Free energy of a mixed-spin Heisenberg cluster of five sites

Quantum spins a, c, d, e of size 2 and b of size 1/2 have H = ΣJ S·S′ = a·b + b·c + b·d + b·e + c·d + c·e. With ħ and Boltzmann's constant 1, bound F = −T ln Z at T = 4.

Bounds are rounded outwards (lower ones down, upper ones up), and the gaps between them come from the printed numbers.

There are 5⁴ × 2 = 1250 states. With X = S(S + 1) = 6 and 3/4, the means mₙ of Hⁿ over them are m₁ = 0, m₂ = ΣJ²XX′/3 = (4×(3/4)×6 + 2×6²)/3 = 30 and, with two triangles, bcd and bce, m₃ = (2/3)ΣΠ(JX) − ΣJ³XX′/6 = (2/3)(2×27) − 90/6 = 21. Exact integer traces give the next ones as 22899/10, 14541/4, 9427683/40, 8037981/16.

Adding angular momenta, b·(a + d + e) ≥ −7/2 and c·(b + d + e) ≥ −11, so H ≥ −29/2. Parallel spins give the ceiling 12.

Z/1250 is the mean over the spectrum of φ(x) = exp(−(1/4)x), whose derivatives alternate in sign. A Gauss, Radau or Lobatto rule replaces the spectrum by a few weighted nodes with the same first K moments. It fixes none, one or both of those two ends as nodes, and the others are the roots of an orthogonal polynomial. By Hermite's remainder it overestimates Z if it has a node at −29/2, and otherwise underestimates it.
K = 2: Radau gives (120/961) φ(−29/2) + (841/961) φ(60/29) ≈ 4.6857 + 0.5217, so F ≥ −35.124.
   Radau gives (24/29) φ(−5/2) + (5/29) φ(12) ≈ 1.5461 + 0.0086, so F ≤ −30.288.
K = 3: Lobatto gives (264/4399) φ(−29/2) + 0.821814 φ(−2/3) + (119/1007) φ(12) ≈ 2.25200 + 0.97086 + 0.00588, so F ≥ −33.212.
   Gauss, from the roots of 10x² − 7x − 300, gives 0.53189 φ((7 − √12049)/20) + 0.4681 φ((7 + √12049)/20) ≈ 1.9218 + 0.1088, so F ≤ −31.356.
K = 4: Radau, from the roots of 4760x² − 19949x − 108420, gives 0.0290954 φ(−29/2) + 0.64015 φ(−3.1168) + 0.330758 φ(7.3078) ≈ 1.092 + 1.395 + 0.053, so F ≥ −32.253.
   Radau, from the roots of 220x² + 992x − 3735, gives 0.33315 φ(−6.9514) + 0.5950 φ(2.442) + 0.071896 φ(12) ≈ 1.8940 + 0.3231 + 0.0036, so F ≤ −31.714.
K = 5: Lobatto, from the roots of 70340x² + 94690x − 1342501, gives 0.015298 φ(−29/2) + 0.44714 φ(−5.0934) + 0.47881 φ(3.7472) + 0.058754 φ(12) ≈ 0.5741 + 1.5975 + 0.1876 + 0.0029, so F ≥ −31.962.
   Gauss, from the roots of x³ − 1.0197x² − 75.616x + 9.5916, gives 0.21301 φ(−8.2672) + 0.60308 φ(0.12666) + 0.18391 φ(9.1602) ≈ 1.683 + 0.584 + 0.019, so F ≤ −31.830.
K = 6: Radau, from the roots of x³ − 4.8089x² − 59.736x + 95.899, gives 0.0088352 φ(−29/2) + 0.31235 φ(−6.5488) + 0.5398 φ(1.483) + 0.13906 φ(9.875) ≈ 0.3315 + 1.6057 + 0.3726 + 0.0118, so F ≥ −31.893.
   Radau, from the roots of x³ + 5.61382x² − 45.7050x − 103.028, gives 0.134713 φ(−9.32919) + 0.51683 φ(−1.9495) + 0.3026 φ(5.665) + 0.04583 φ(12) ≈ 1.3878 + 0.8414 + 0.0734 + 0.0023, so F ≤ −31.863.

Twenty traces took 0.4 s. Gaps are relative to −T ln 1250 − F, which is 3.35 at the last row's midpoint.
K | F ≥ | F ≤ | gap
6 | −31.893 | −31.863 | 0.90%
7 | −31.8771 | −31.8715 | 0.17%
8 | −31.87402 | −31.87306 | 0.029%
9 | −31.87352 | −31.87336 | 0.0048%
10 | −31.873434 | −31.873412 | 0.00066%
11 | −31.8734210 | −31.8734183 | 8.1×10⁻⁵%
For the lower bound at K = 6, the bond-by-bond floor −18 gives −31.909, and the floor −12.51 from a certified diagonalization gives −31.885.

The susceptibility has χT = tr M²e^(−H/T)/Z, with M = ΣSᶻ. The same rules bound that trace, on the spectrum weighted by M², and it is divided by the opposite bound on Z. The mean of M² over all states is ΣX/3 = 33/4, that of M²H is (2/9)ΣJXX′ = 20, and higher powers of H give 619/2, 36397/20, 1103999/40, 16937029/80. With K = 12:
T | F ≥ | F ≤ | χT ≥ | χT ≤
16 | −115.015 | −115.014 | 7.124 | 7.125
8 | −58.840 | −58.839 | 6.247 | 6.248
4 | −31.874 | −31.873 | 5.113 | 5.114
2 | −19.941 | −19.940 | 4.243 | 4.246
1 | −15.39 | −15.33 | 3.89 | 4.40